Handy–Bessis bounds for a linear rotor in the potential −4 cos θ, with M = 1

A linear rigid rotor at an angle θ to a field has H = J² + V, with V = −4 cos θ, in units of its rotational constant. Its angular momentum about the field is M = 1, and J is not truncated. Bound the lowest level of this sector, E₀.

Bounds, including derived ones, are rounded outwards (lower ones down, upper ones up). Widths and widening factors come from the printed numbers, and keep two significant digits.

Let z = cos θ, with a prime for d/dz. The lowest state has no node, so μₜ = ∫zᵗ Gψ dz, with G = (1 − z²)^(1/2), are the moments of a positive measure. For a test function Gh, (H − E)Gh = GR with
  R = (z² − 1)h″ + 4zh′ + (−4z + 2 − E)h.
At E = E₀, ∫GRψ dz = 0. Taking h = zᵗ gives
  −4μₜ₊₁ + [(t + 1)(t + 2) − E]μₜ − t(t − 1)μₜ₋₂ = 0
With μ₀ = 1, in terms of E alone,
  μ₁ = 0.5 − 0.25E
  μ₂ = (12 − 8E + E²)/16
  μ₃ = (112 − 108E + 20E² − E³)/64
  μ₄ = (2048 − 2176E + 508E² − 40E³ + E⁴)/256
  μ₅ = (59136 − 65792E + 17224E² − 1708E³ + 70E⁴ − E⁵)/1024

Their Hankel matrix must be positive, also when weighted by 1 − z². For instance,
  μ₂ − μ₁² = 0.5 − 0.25E ≥ 0
  μ₂μ₄ − μ₃² = (1504 − 2288E + 1176E² − 272E³ + 28E⁴ − E⁵)/512 ≥ 0
Where that fails, some h has R > 0, which the integral above forbids at E₀. At E = 1.23,
  h = z³ + 4.5z² + 11z + 11.8
  h′ = 3z² + 9z + 11
  h″ = 6z + 9
  R = −4z⁴ + 0.77z³ + 4.465z² − 0.73z + 0.086
R is positive for −1 < z < 1, with minimum 0.056 at z ≈ 0.0810. As h > 0 too, the local energy E + R/h exceeds E, and E₀ > 1.23 (Barta).
At E = 1.286,
  h = −z³ − 4z² − 10.5z − 11
  h′ = −3z² − 8z − 10.5
  h″ = −6z − 8
  R = 4z⁴ − 2.714z³ − 0.856z² + 0.503z + 0.146
R is positive for −1 < z < 1, with minimum 0.022 at z ≈ −0.279. Here h < 0, so the local energy E + R/h is below E, and E₀ < 1.286.
The table has the best bounds found as more moments are used, each with an exactly checked h. Diagonalization guides the search for E. The interval's width is relative to the first excitation energy in this sector, E₁ − E₀ ≈ 4.85.

moments up to | matrix size | E₀ | width | seconds
z² | 2 | [−0.5, 2.1] | 0.54 | 0.03
z⁴ | 3 | [1.241, 1.282] | 0.0085 | 0.03
z⁶ | 4 | [1.26978, 1.269890] | 2.3×10⁻⁵ | 0.05
z⁸ | 5 | [1.26985364, 1.26985375] | 2.3×10⁻⁸ | 0.05

With moments up to z⁴: leaving out the matrix weighted by 1 − z² widens the interval to [−78.6, 1.282], by a factor of 1900.

Perturbation theory about the free rotor multiplies its lowest state by 1 + h₁ + h₂ + …, with
  h₁ = z
  h₂ = 0.4z²
Its energy term vanishes at orders 3 and 5. Its partial sums, of the terms as rounded, compare with the best bounds on E₀ as follows.

order | energy term | sum | (sum − nearer bound)/(E₁ − E₀)
0 and 1 | 2 | 2.00000 | 0.15
2 | −0.8 | 1.20000 | −0.014
4 | 76/875 ≈ 0.08686 | 1.28686 | 0.0035
6 | ≈ −0.02250 | 1.26436 | −0.0011

Let E* be the lowest level for M = 2. With test functions (1 − z²) h,
  R = (z² − 1)h″ + 6zh′ + (−4z + 6 − E)h
  −4μₜ₊₁ + [(t + 2)(t + 3) − E]μₜ − t(t − 1)μₜ₋₂ = 0
  μ₁ = 1.5 − 0.25E
  μ₂ = (72 − 18E + E²)/16
  μ₃ = (1408 − 432E + 38E² − E³)/64
At E = 5.613,
  h = z³ + 6z² + 20.5z + 31.3
  h′ = 3z² + 12z + 20.5
  h″ = 6z + 12
  R = −4z⁴ + 0.387z³ + 4.322z² − 0.2665z + 0.1131
R is positive for −1 < z < 1, with minimum 0.11 at z ≈ 0.0308. Also h > 0, so E* > 5.613.
At E = 5.633,
  h = −z³ − 6z² − 21.3z − 32.4
  h′ = −3z² − 12z − 21.3
  h″ = −6z − 12
  R = 4z⁴ − 0.367z³ − 1.002z² − 0.0171z + 0.1092
R is positive for −1 < z < 1, with minimum 0.021 at z ≈ 0.394. Here h < 0, so the local energy E + R/h is below E, and E* < 5.633.
Moments up to z⁸ put E* in [5.62876684, 5.62876687], and E* − E₀ in [4.35891309, 4.35891323].